Temple and Schur bounds for Fe₅ as a sulfide-bridged cubane with a dangling site

Sites 1, 2, 3, 5 are Fe²⁺ (s = 2); site 4 is Fe³⁺ (s = 5/2). H = Σ J Sᵢ·Sⱼ over 7 bonds (model values, cm⁻¹):
J = 150 on 1–4, 2–4, 3–4
J = 100 on 4–5
J = 50 on 1–2, 1–3, 2–3
Bound E(S), the lowest energy of total spin S, and find the ground state's spin.

Bounds are rounded outwards (lower ones down, upper ones up), and the squared elements w and the terms of Schur's sum are rounded up. Errors and differences come from the printed numbers.

With S(…) summing spins, H is H₀ = 50 S₁·S₃ + 50 S(1,3)·S₂ + 150 S(1,2,3,5)·S₄ plus V = −50 S₄·S₅. If S(1,3), S(1,2,3) and S(1,2,3,5) have spins a, b and c, H₀ has Kambe's levels ε = 25 b(b+1) − 75 c(c+1) + 75 S(S+1) − 1106.25. Also −50 S₄·S₅ ≥ −50×(5/2)×2 = −250.

By Weyl, a sector's nth level is at least its nth ε − 250; ρ is this bound for n = 2. Its first Kambe state has ⟨H⟩ = η ≥ E, where each bond of V adds J × projection factors × the dot product of the groups it joins. V's squared elements w to other states follow from 6j symbols, and only nonzero ones are listed. Temple gives E ≥ η − Σw/(ρ − η) if η < ρ. The Schur complement gives E ≥ L if L < ρ and Σ w/(ε − 250 − L) ≤ η − L.

S = 11/2, 52 multiplets: (a, b, c) = (4, 6, 8) at ε = −2775, (3, 5, 7) at −1875, (4, 5, 7) at −1875, (4, 6, 7) at −1575, …
  η = −2775 − 50×(1/4)×(−45/2) = −2493.75, and ρ = −2125.
  To (4, 6, 7) at −1575: w = 50²×187/64 < 7305
  Temple: E ≥ −2493.75 − 7305/368.75 ≥ −2513.57.
  Schur: L = −2504.51 works, as 7305/679.51 ≤ 10.751 ≤ 10.76.

S = 9/2, 67 multiplets: (a, b, c) = (3, 5, 7) at ε = −2700, (4, 5, 7) at −2700, (4, 6, 7) at −2400, (2, 4, 6) at −1900, …
  η = −2700 − 50×(2/7)×(−20) = −16900/7, between −2414.286 and −2414.285. The lowest ε is degenerate, so Weyl's E ≥ −2950 stands.

S = 7/2, 76 multiplets: (a, b, c) = (2, 4, 6) at ε = −2575, (3, 4, 6) at −2575, (4, 4, 6) at −2575, (3, 5, 6) at −2325, …
  η = −2575 − 50×(1/3)×(−35/2) = −6850/3, between −2283.334 and −2283.333. The lowest ε is degenerate, so Weyl's E ≥ −2825 stands.

S = 5/2, 75 multiplets: (a, b, c) = (1, 3, 5) at ε = −2400, (2, 3, 5) at −2400, (3, 3, 5) at −2400, (4, 3, 5) at −2400, …
  η = −2400 − 50×(2/5)×(−15) = −2100. The lowest ε is degenerate, so Weyl's E ≥ −2650 stands.

Diagonalization certifies −2500.7462 ≤ E(11/2) ≤ −2500.7461. Errors from that upper end, relative to η − E ≈ −2493.75 + 2500.7461 = 6.9961, with Schur and Ritz keeping the lowest Kambe states exactly:
  Weyl: ≥ −3025 (7494%)
  Temple: ≥ −2513.57 (183%)
  1 to 3 states: ≥ −2504.51 (54%), ≤ −2493.75 (100%)
  7 to 9 states: ≥ −2500.758 (0.17%), ≤ −2500.672 (1.1%)
  17 states: ≥ −2500.7462 (<0.01%), ≤ −2500.7456 (<0.01%)
Second-order perturbation theory, −2493.75 − 7305/1200 ≈ −2499.84, is too high by 13% of η − E.

For other spins Weyl gives E(3/2) ≥ −2425 from (0, 2, 4), E(1/2) ≥ −2150 from (1, 1, 3), E(13/2) ≥ −2050 from (4, 6, 8), and no less for the rest. That leaves S = 5/2, 7/2, 9/2 and 11/2 open. With every sector diagonalized, E(11/2) ≤ −2500.7461 and any other spin has E ≥ −2421.655, so 11/2 is lowest, by at least 79.0911 cm⁻¹.